A two-electron GaSb quantum dot in a magnetic field

Two electrons move in a continuous plane with ħω₀ = 5 meV of parabolic confinement and a perpendicular field of 5 T. GaSb is modelled by one band with m* = 0.041, dielectric constant 15.7 and |g*| = 9, taking 1 hartree = 27211.4 meV and μ_B = 0.057884 meV/T as exact. Is the ground state a singlet or a triplet?

Bounds on ε, on energies and on the fields at which levels change order are rounded outwards (lower ones down, upper ones up). Percentages come from the printed bounds.

In meV, ½ħω_c = 0.057884 × 5/0.041 = 7.05902, ħω = √(5² + 7.05902²) = 8.65042, and the effective hartree is 27211.4 × 0.041/15.7² = 4.52622. So the relative motion is p² + r²/4 + λ/r with λ = √(4.52622/8.65042) = 0.723351. If λ/r raises its lowest level of angular momentum m by ε, the energy is 8.65042(2 + m + ε) − 7.05902m, less 9 × 0.057884 × 5 = 2.6048 for the triplets of odd m. Only m ≥ 0 can win.

In the free state, Bazley gives ε ≥ min(λ/⟨r⟩, 2), and first order ε ≤ λ⟨r⟩/(2m + 1). The tangent 1/r ≥ 3/2a − r²/2a³ leaves an oscillator.
m | ⟨r⟩ | Bazley | a | tangent | first order
0 | √(π/2) | 0.577 | 1.6 | 0.6781 + 1(√0.6468 − 1), so 0.482 | 0.907
1 | (3/2)√(π/2) | 0.384 | 2.1 | 0.5167 + 2(√0.8438 − 1), so 0.353 | 0.454
2 | (15/8)√(π/2) | 0.307 | 2.5 | 0.4340 + 3(√0.9074 − 1), so 0.291 | 0.340

Now let f be that state times n powers of r. Rayleigh–Ritz gives upper bounds, and the inner projection λ/r ≥ λ|g⟩⟨g|r|g⟩⁻¹⟨g|, on the functions g = (free Hamiltonian − energy)f, gives lower ones.
m | at λ = 0 | simple bounds | n = 8
0 | 17.301 | [22.292, 25.147] | [23.90035, 23.90036]
1 | 16.287 | [19.609, 20.215] | [20.06903, 20.06904]
2 | 20.484 | [23.139, 23.425] | [23.37553, 23.37554]
The tangent at a = 2.9 puts m = 3 above 21.664 even with the Zeeman term, and rises by about 1.3 for each further m. So the ground state is the m = 1 triplet, with the m = 2 singlet 3.30649 to 3.30651 meV higher. The simple bounds already decide among the listed m.

The first five m have these energies at other fields, where a higher m may lie lower.
B (T) | ħω | λ | m = 0 | m = 1 | m = 2 | m = 3 | m = 4
0 | √(25 + 0²) = 5.000 | 0.9514 | [14.799, 14.800] | [17.844, 17.845] | [22.187, 22.188] | [26.838, 26.839] | [31.615, 31.616]
1.25 | √(25 + 1.765²) = 5.302 | 0.9239 | [15.572, 15.573] | [16.423, 16.424] | [19.933, 19.934] | [22.460, 22.461] | [26.418, 26.419]
2.5 | √(25 + 3.5295²) = 6.1202 | 0.8600 | [17.643, 17.644] | [16.689, 16.690] | [19.846, 19.847] | [20.747, 20.748] | [24.392, 24.393]
7.5 | √(25 + 10.59²) = 11.71 | 0.6217 | [31.262, 31.263] | [25.054, 25.055] | [29.034, 29.035] | [25.702, 25.703] | [30.384, 30.385]
10 | √(25 + 14.12²) = 14.98 | 0.5497 | [38.963, 38.964] | [30.622, 30.623] | [35.493, 35.494] | [30.522, 30.523] | [36.198, 36.199]
15 | √(25 + 21.18²) = 21.76 | 0.4561 | [54.607, 54.608] | [42.362, 42.363] | [49.297, 49.298] | [41.313, 41.314] | [49.233, 49.234]

These selected pairs of levels provably change order:
m | n | between (T) | width/upper end | time
0 and 1 | 2 | 1.8057 and 1.8123 | 0.36% | 0.32 s
0 and 1 | 3 | 1.81020 and 1.81049 | 0.016% | 0.28 s
0 and 1 | 4 | 1.81039 and 1.81042 | 0.0017% | 0.29 s
1 and 3 | 8 | 9.60890 and 9.60891 | 0.00010% | 0.34 s